²⁷Al in the d5/2–s1/2 shell model with pairing and quadrupole forces, spin 5/2

²⁷Al is modelled as five protons and six neutrons outside an inert ¹⁶O core, in the finite basis of the orbits 0d5/2 and 1s1/2 at ε = 0 and 0.9 MeV. They interact only through isovector pairing of time-reversed states, with G = 0.8 MeV (so that a J = 0 pair in one orbit gains (j + ½)G), and the force −0.4 MeV·(r₁r₂/b²)² P₂(cos θ₁₂) between distinct nucleons, for oscillator orbitals of length b. Bound E, the lowest of the 41 levels with spin I = 5/2.

Bounds are rounded outwards (lower ones down, upper ones up). Gaps come from the printed numbers, and each set of other percentages is rounded to sum to 100%.

Diagonal elements of the interaction V, in MeV:
d5/2–d5/2, J = 0…5: −3.52, −0.74, −0.11, 0.46, 0.56, −0.40
d5/2–s1/2, J = 2, 3: 0.16, −0.80 (T = 0) and −0.16, 0.80 (T = 1)
s1/2–s1/2, J = 0, 1: −0.80, 0
Between J = 0 pairs in d5/2, s1/2, V ≈ [−3.52, −2.77; −2.77, −0.80].

Average over all determinants of protons (d5/2)⁵, neutrons (d5/2)⁶. Pair counts times means of the unrounded V, isospin 0 then 1, are 17.5·(−0.160) + 37.5·0.064 for d5/2–d5/2. With Σε = 0, this centroid, taken without regard to spin, is −0.40.

H is the sum over 55 pairs of V + (ε₁ + ε₂)/10, whose lowest eigenvalues, with their (J, T), are at least −5.198 (0, 1), −1.438 (3, 0), −1.330 (1, 0) and −0.895 (2, 1). So E ≥ 55·(−5.198) ≥ −285.89. By Sasaki's bound one pair state holds at most (11 − 1)/2 = 5 pairs, so filling the multiplets gives E ≥ 15·(−5.198) + 35·(−1.438) + 5·(−1.330) ≥ −134.95.

Minimizing ⟨H⟩ over two-body density matrices that obey necessary conditions gives a lower bound. Coupled to good angular momentum, the matrix has 16 entries, with ⟨I²⟩ = 35/4 (which fixes the spin only on average) and ⟨T²⟩ ≥ 3/4. D, Q and G require ⟨O†O⟩ ≥ 0 for O = aa, a†a† and a†a, and T1 and T2 require ⟨O†O + OO†⟩ ≥ 0 for a†a†a† and a†a†a, in blocks labelled by the rank and isospin of O. Where a row's optimum clearly violates a block not yet imposed, one is named.
conditions | blocks, largest size | E ≥ | gap | violated eigenvalue | time
D | 8, 2 | −167.78 | 2425% | G(1, 0): −11 | 10 ms
DQ | 16, 2 | −29.84 | 344% | G(1, 0): −1.4 | 20 ms
DG | 20, 3 | −15.57 | 129% | Q(3, 0): −0.22 | 20 ms
DQG | 28, 3 | −12.01 | 75% | T2(3/2, 1/2): −0.11 | 30 ms
+T1 | 40, 6 | −12.01 | 75% | T2(3/2, 1/2): −0.11 | 40 ms
+T2 | 55, 18 | −9.47 | 37% | – | 0.1 s
From above, diagonalization (150 states, 40 ms) gives −7.03. So −9.47 ≤ E ≤ −7.03 MeV, with the lower bound from the +T2 row, whose own certificate isn't printed. Gaps to that upper bound are shares of 6.63 MeV, the trial state's gain below the centroid.

In the trial state, the DQG certificate's squares make up its gap of 4.98 MeV (G 64%, Q 36%). Of its 12 G blocks, these matter most. Listed, from unrounded values, are the lowest eigenvalue at the DQ optimum, the MeV lost if the block is dropped, its squares' value in the trial state, and the main transitions in its leading square.
block | eigenvalue | loss | value | transitions
(1, 0) | −1.37 | 3.0 | 0.43 | 63% s1/2→s1/2, 37% d5/2→d5/2
(3, 0) | −0.62 | 2.0 | 2.04 | 51% s1/2→d5/2, 28% d5/2→s1/2, 21% d5/2→d5/2
(2, 0) | −0.62 | 0.55 | 0.18 | 60% s1/2→d5/2, 40% d5/2→s1/2
(1, 1) | −0.29 | 0.037 | 0.40 | 65% d5/2→d5/2, 35% s1/2→s1/2
(5, 0) | −0.26 | 0.012 | 0.12 | 100% d5/2→d5/2

The orbits' occupations (uncertified), and the number of pairs in the fullest J = 0 isotriplet:
optimum | d5/2 | s1/2 | pairs
DQ | 8.82 | 2.18 | 7.64
DQG | 8.72 | 2.28 | 3.59
+T1 | 8.72 | 2.28 | 3.59
+T2 | 9.24 | 1.76 | 3.14
diagonalization | 9.12 | 1.88 | 2.81

The lowest level of each of these spins, with the same H, has these two lower bounds and upper bound:
I | DQG | +T2 | E ≤
1/2 | −12.94 | −10.76 | −6.16
3/2 | −12.60 | −10.32 | −5.82
5/2 | −12.01 | −9.47 | −7.03
7/2 | −11.15 | −8.22 | −4.03
9/2 | −9.98 | −6.53 | −2.65
11/2 | −8.26 | −4.30 | −0.20
13/2 | −5.52 | −1.38 | 1.27
These figures can't order I = 1/2, 3/2 or 7/2 against I = 5/2. Above the I = 5/2 level, I = 9/2 lies at 0.50 to 6.82, I = 11/2 lies at 2.73 to 9.27 and I = 13/2 lies at 5.65 to 10.74 MeV.